Bound states of a waveguide link with two leads

· · A B · · ·
C D E F G H ·
I J · K · L →
M N · · · · ·
· O → · · · ·

The lettered columns are 3, 2, 1, 3, 1 and 2 wide, and the rows, from the top, 1, 3, 3, 3 and 3 high. Each arrow continues its row or column to infinity. With hard walls, bound the eigenvalues λₙ of −∇² below the continuum.

Bounds are rounded outwards (lower ones down, upper ones up). Gaps and binding energies come from the printed numbers.

The leads are 3 wide, so the continuum's edge is π²/9 = 1.096623. Hersch's method gives each shared border its own number p, and adds p∫ψ² over that border to the energy on one side and −p∫ψ² on the other, which changes nothing in total. Each piece then separates into intervals with these Robin coefficients at their ends (∞ at walls), and λ₁ is at least the lowest piece's level. The table gives each interval's two coefficients and its ground state, with rounded constants and coordinates measured within the piece, and adds up the exact levels, each rounded down.

piece | x ends: ground state | y ends: ground state | level ≥
A | (∞, 0.18): sin(1.68x) | (−1.68, ∞): sinh(1.53(1−y)) | 2.814 − 2.339 = 0.475
B | (−0.18, ∞): sin(0.374(3−x)) | (−0.88, ∞): sin(0.593(1−y)) | 0.139 + 0.351 = 0.490
C | (∞, 0.03): sin(0.542x) | (−0.13, ∞): sin(0.425(3−y)) | 0.293 + 0.180 = 0.473
D | (−0.03, 0.35): cos(0.350x + 0.086) | (0.12, ∞): sin(0.590(3−y)) | 0.122 + 0.348 = 0.470
E | (−0.35, 0.1): cosh(0.557(1−x) + 0.18) | (∞, 1.68): sin(0.886y) | −0.311 + 0.784 = 0.473
F | (−0.1, 0.74): sin(0.288(3−x) + 0.37) | (0.8, 0.88): cos(0.622y − 0.91) | 0.083 + 0.386 = 0.469
G | (−0.74, 0.6): cosh(0.782(1−x) + 1.0) | (∞, ∞): sin(πy/3) | −0.612 + 1.096 = 0.484
H | (−0.6, ∞): sinh(0.395(2−x)) | (0.86, ∞): sin(0.798(3−y)) | −0.157 + 0.636 = 0.479
I | (∞, 0.14): sin(0.600x) | (0.23, 0.13): cos(0.329y − 0.61) | 0.360 + 0.108 = 0.468
J | (−0.14, ∞): sin(0.685(2−x)) | (0.21, −0.12): sin(0.0664y + 0.31) | 0.468 + 0.004 = 0.472
K | (∞, ∞): sin(πx/3) | (∞, −0.8): sinh(0.786y) | 1.096 − 0.618 = 0.478
L | (∞, 0.79): sin(1.10x) | (∞, −0.86): sinh(0.850y) | 1.204 − 0.722 = 0.482
M | (∞, 0.16): sin(0.609x) | (∞, −0.23): sin(0.312y) | 0.371 + 0.097 = 0.468
N | (−0.16, ∞): sin(0.668(2−x)) | (0.86, −0.21): sin(0.147y + 0.17) | 0.445 + 0.021 = 0.466
O | (∞, 0.79): sin(1.10x) | (∞, −0.86): sinh(0.850y) | 1.204 − 0.722 = 0.482

The leads at L and O, with p = −0.79, have π²/9 − 0.79² ≥ 0.472. So λ₁ ≥ 0.466.

Cutting off a lead 1.5 widths down with a Robin wall of coefficient κ leaves a tail that costs at least its threshold minus κ². So λₙ is at least the smaller of that and the cut region's n-th level, which finite elements bound by Lehmann–Goerisch. The same functions, with tails that decay at the rate κ, give upper bounds. Binding is the edge minus the upper bound.

n | κ | lower | upper | binding/edge | gap/binding
1 | 0.7762 | 0.493978 | 0.493981 | 55.0% | 0.00050%
2 | 0.6249 | 0.705987 | 0.706010 | 35.6% | 0.0059%
3 | 0.4998 | 0.846690 | 0.846695 | 22.8% | 0.0020%

Neumann cuts at the arrows' tails leave level 4 at or above 1.260, so exactly three levels lie below the edge. The maps give the trial probabilities in percent (uncertified), with the sign of ψ, or ± where both signs matter.

n = 1, with under 1% in the leads:
 ·  · <1 <1  ·  ·
15 11  1  1 <1 <1
38 18  · <1  · <1
11  5  ·  ·  ·  ·
 · <1  ·  ·  ·  ·

n = 2, with under 1% in the leads (rounding makes the sum 99%):
  ·   ·  <1  +3   ·   ·
 +1  +6 +10 +57  +4  +1
 −3  ±1   ·  +6   ·  <1
 −5  −2   ·   ·   ·   ·
  ·  <1   ·   ·   ·   ·

n = 3, with under 1% in the leads:
  ·   ·  <1  <1   ·   ·
−20 −13  <1 +12  +2  +1
±10  ±5   ·  +2   ·  <1
+23 +12   ·   ·   ·   ·
  ·  <1   ·   ·   ·   ·